Pairing of 7 active spin-½ atoms in shells of an isotropic three-dimensional trap: quasi-spin bounds

Above one frozen level, the model keeps three levels at ε = 0, 1, 2 (in model units), with room for 3, 6, 10 time-reversed pairs. Of the 7 spin-½ atoms, one in level 2 stays unpaired (seniority 1), and its fixed energy 1 is left out. With p_j pairs in level j, and S₊ = Σ S_j₊ creating a pair in any state,
H = 2 p₂ + 4 p₃ − G S₊S₋, G = 0.1.
Bound the lowest energy E in this sector.

Bounds are rounded outwards (lower ones down, upper ones up), and the terms that go into them to the safe side. Gaps come from the printed numbers, unless stated otherwise.

Blocking leaves Ω = 3, 5, 10 places for 3 pairs. The levels are quasi-spins 3/2, 5/2, 5, with S_j₊S_j₋ = p_j(Ω_j − p_j + 1). The Fermi sea p = (3, 0, 0) gives E ≤ 0 − 0.1·(3·1) = −0.3. The total quasi-spin is ≤ 9, so its Casimir gives S₊S₋ ≤ 3·16 = 48 and E ≥ 0 − 0.1·48 = −4.8. The state φ that attains 48 fills each level to 1/6, and has energy (1/6)·50 − 4.8 ≤ 3.534.

Schur complement. The state φ draws 3 of 18 places without replacement, so its energy variance is (3·15/17)·[180/18 − (50/18)²] ≤ 6.0458. Orthogonal to φ the quasi-spin is ≤ 8, so S₊S₋ ≤ 2·15 and H ≥ 0 − 0.1·30 = −3. With φ's energy rounded down, the lower root of (3.5333 − E)(−3 − E) = 6.0458 gives E ≥ −3.822.

Pair vibrations (RPA). Close the lowest level, with three pairs and energy 0. Let b = S_j₋/√Ω_j above and S_j₊/√Ω_j below. Then b†b is at most the number of excitations and [b, b†] ≤ 1, so Bogoliubov's sum of squares for true bosons, if stable, still bounds H from below. Give the bosons the coupling 0.089, and bound the other 0.011 of G by the Casimir. The modes solve
3/z + 5/(2 − z) + 10/(4 − z) = 1/0.089.
At z = 0.6714 the left side is at most 4.46828 + 3.76336 + 3.00427 < 1/0.089, so this chemical potential is stable, and the root below that is ≤ 0.6714. Its shift from the closed level gives the zero-point energy, so E ≥ 0 − (0.6714 − 0) − 0.011·48 ≥ −1.200.

Barta. No off-diagonal element of H is positive, so E is at least the least local energy Hψ/ψ of any ψ > 0. With the amplitude Π x_j^p_j on each placement of the 3 pairs, Hψ/ψ = Σ 2ε_j p_j − G[3 + (Σ p_j/x_j)(Σ (Ω_j − p_j) x_j)]. For x = 1, 0.2055, 0.1145, the five lowest of the 10 fillings p and the highest are
(0, 0, 3): 12 − 0.1·(3 + 26.2009·4.829) ≥ −0.953
(3, 0, 0): 0 − 0.1·(3 + 3·2.1725) ≥ −0.952
(0, 3, 0): 6 − 0.1·(3 + 14.5986·4.556) ≥ −0.952
(0, 1, 2): 10 − 0.1·(3 + 22.3335·4.738) ≥ −0.882
(0, 2, 1): 8 − 0.1·(3 + 18.466·4.647) ≥ −0.882
(2, 0, 1): 4 − 0.1·(3 + 10.7337·3.058) ≥ 0.417
So E ≥ −0.953.

Cauchy–Schwarz. With weights w = 0.454, 0.281, 0.265 of sum 1, S₊S₋ ≤ Σ S_j₊S_j₋/w_j, so H ≥ Σ f_j(p_j) with convex f_j:
f₁ = −(0.1/0.454) p(4 − p), increments −0.661, −0.220, 0.220
f₂ = 2 p − (0.1/0.281) p(6 − p), increments 0.221, 0.932, 1.644, 2.356, 3.068
f₃ = 4 p − (0.1/0.265) p(11 − p), increments 0.226, 0.981, 1.736, 2.491, …, 7.019
The 3 smallest increments end at 0.220 (next: 0.221) and give p = (3, 0, 0), so E ≥ −0.6608 + 0 + 0 ≥ −0.6608.

The projected BCS state (S₁₊ + 0.11 S₂₊ + 0.056 S₃₊)³|blocked⟩/3! has a squared norm of about 1.29, the t³ coefficient of (1 + t)³ (1 + 0.0121 t)⁵ (1 + 0.003136 t)¹⁰. It has ⟨p⟩ ≈ 2.77, 0.152, 0.0797 and, from unrounded values, Σ 2ε_j⟨p_j⟩ ≤ 0.62347 and ⟨S₊S₋⟩ ≥ 12.3737, so E ≤ 0.62347 − 0.1·12.3737 ≤ −0.6139. Barta's least and greatest local energies Hψ/ψ for a converged ψ > 0 (10 components, 9 ms) give −0.6244 ≤ E ≤ −0.6243, with ⟨p⟩ ≈ 2.75, 0.166, 0.0834. That upper bound is a gain of 0.3243 on the sea, of which this projected state misses 3.2%.

The column G = 0.1 gives the gap from each lower bound above to −0.6243, as a share of that gain. The other two use their own gains, and retuned, unrounded bounds.
method | G = 0.025 | G = 0.1 | G = 0.4 | time
Casimir | 10278% | 1288% | 70% | <1 ms
Schur | 12621% | 986% | 20% | <1 ms
bosons | 2.6% | 178% | 24% | 40 ms
Barta | 186% | 101% | 1.6% | 10 ms
Cauchy–Schwarz | 0.066% | 11% | 24% | 30 ms